Bounds on the spread of a 9σ hole in isocyanogen

Isocyanogen, CNCN, is linear, in the order C–N–C′–N′ along z. It has C–N = 1.19 Å, N–C′ = 1.31 Å and C′–N′ = 1.16 Å. Ĥ is the Coulomb Hamiltonian of 8 electrons (18 more are frozen) in 9 orbitals: 8σ² 9σ² 2π⁴ of Hartree–Fock (RHF) in cc-pVDZ, and the lowest 5 of the 7 virtual combinations closest to the STO-3G space. Its rounded integrals define a finite-basis problem, not the continuum one. Energies are in eV, with totals counted from E(RHF) = −184.574 Eh. The Fock levels are 8σ −16.49 (92% on N′), 9σ −14.91 (94% on C), 2π −12.97 (45% on N′), 3π 4.23 (54% on C), 4π 10.22 (37% on C′) and 10σ 11.58 (50% on C′). Percentages are uncertified weights of orbitals on atoms and, below, of vectors in excitations i → a of the RHF determinant (only the largest are listed).

ψ is the lowest of 1386 ¹A₁ states (in C₂v). An electron is suddenly removed from 9σ. Bound the probability F(t) that the ion is left less than t above ψ, from k Lanczos steps on the normalized hole state. Their diagonal and off-diagonal elements a_k and b_k are fixed by its first 2k energy moments (ψ comes from an untimed, verified diagonalization). Bounds are rounded outwards. Widths are taken from the printed bounds; other table entries, intermediate steps and diagnostics use unrounded values.

The 9σ spin orbital has occupation 0.9848, and its hole spreads over 1524 ²A₁ states with mean a₁ = 15.068, against Koopmans' 14.91. The variance, b₁² = 4.587², is 66% 9σ 2π → 3π, 10% 9σ² → 10σ and 6.7% 8σ 2π → 3π. By Cantelli, F(7) ≤ 4.587²/(4.587² + 8.068²) ≈ 0.245 and F(31) ≥ 15.932²/(4.587² + 15.932²) ≈ 0.923.

With a₂ = 27.958 and b₂ = 9.005, the orthonormal polynomials at t = 19 are p₁ = 3.932/4.587 = 0.8572 and p₂ = (−8.958×0.8572 − 4.587)/9.005 = −1.3621. So a line at 19 can hold at most 1/(1 + 0.8572² + 1.3621²) ≈ 0.279. It does so when the Lanczos matrix is extended to 3×3 with the diagonal element 19 − 9.005×0.8572/(−1.3621) ≈ 24.7, which gives the rounded weights 0.6930 at 12.6, 0.2785 at 19 and 0.0285 at 36.1. By the Chebyshev–Markov–Stieltjes inequalities, its weight below t, without and with that line, encloses the true one: F(19) is in [0.692, 0.972]. No gap is needed.

The chain goes on with (a, b) = (45.4, 13.7), (51.8, 21.3), …, and 32 steps take 99 ms. The table bounds F(t), and its last row the most that any cell of a fine partition of the energy axis can hold:
t | k = 1 | k = 2 | k = 4 | k = 8 | k = 16 | k = 32
7 | [0, 0.245] | [0, 0.060] | [0, 0.003] | [0, 0.001] | [0, 0.001] | [0, 0.001]
11 | [0, 0.560] | [0, 0.320] | [0, 0.045] | [0, 0.003] | [0, 0.001] | [0, 0.001]
13 | [0, 0.832] | [0, 0.794] | [0, 0.692] | [0, 0.279] | [0, 0.004] | [0, 0.001]
15 | [0, 1] | [0.144, 0.952] | [0.673, 0.879] | [0.825, 0.850] | [0.841, 0.842] | [0.841, 0.842]
17 | [0.150, 1] | [0.512, 0.964] | [0.796, 0.887] | [0.837, 0.855] | [0.841, 0.843] | [0.841, 0.842]
19 | [0.423, 1] | [0.692, 0.972] | [0.824, 0.902] | [0.840, 0.870] | [0.841, 0.851] | [0.841, 0.842]
23 | [0.749, 1] | [0.824, 0.989] | [0.845, 0.967] | [0.849, 0.958] | [0.877, 0.915] | [0.887, 0.889]
31 | [0.923, 1] | [0.925, 1] | [0.963, 0.999] | [0.971, 0.997] | [0.981, 0.994] | [0.985, 0.990]
any one line | ≤ 1 | ≤ 0.94 | ≤ 0.87 | ≤ 0.85 | ≤ 0.85 | ≤ 0.85

Diagonalization (uncertified) finds the main lines 0.84 at 13.24 (78% 9σ hole), 0.046 at 20.28 (85% 9σ 2π → 3π), 0.041 at 24.83 (44% 9σ 2π → 4π) and 0.036 at 25.19 (35% 9σ 2π → 3π). By k = 32, at least 15% of the 9σ hole is provably outside its strongest line.

For each hole, the same bounds on F at a window's two ends bound the weight in it:
hole | occupation | a₁ | b₁ | k | heaviest Ritz line | window | weight in it
8σ | 0.993 | 16.72 | 6.32 | 32 | 0.854 at 14.33 | 12 to 16 | [0.855, 0.856]
9σ | 0.985 | 15.07 | 4.59 | 32 | 0.841 at 13.24 | 11 to 15 | [0.841, 0.842]
2π | 0.976 | 13.71 | 2.61 | 32 | 0.973 at 13.29 | 11 to 15 | [0.972, 0.973]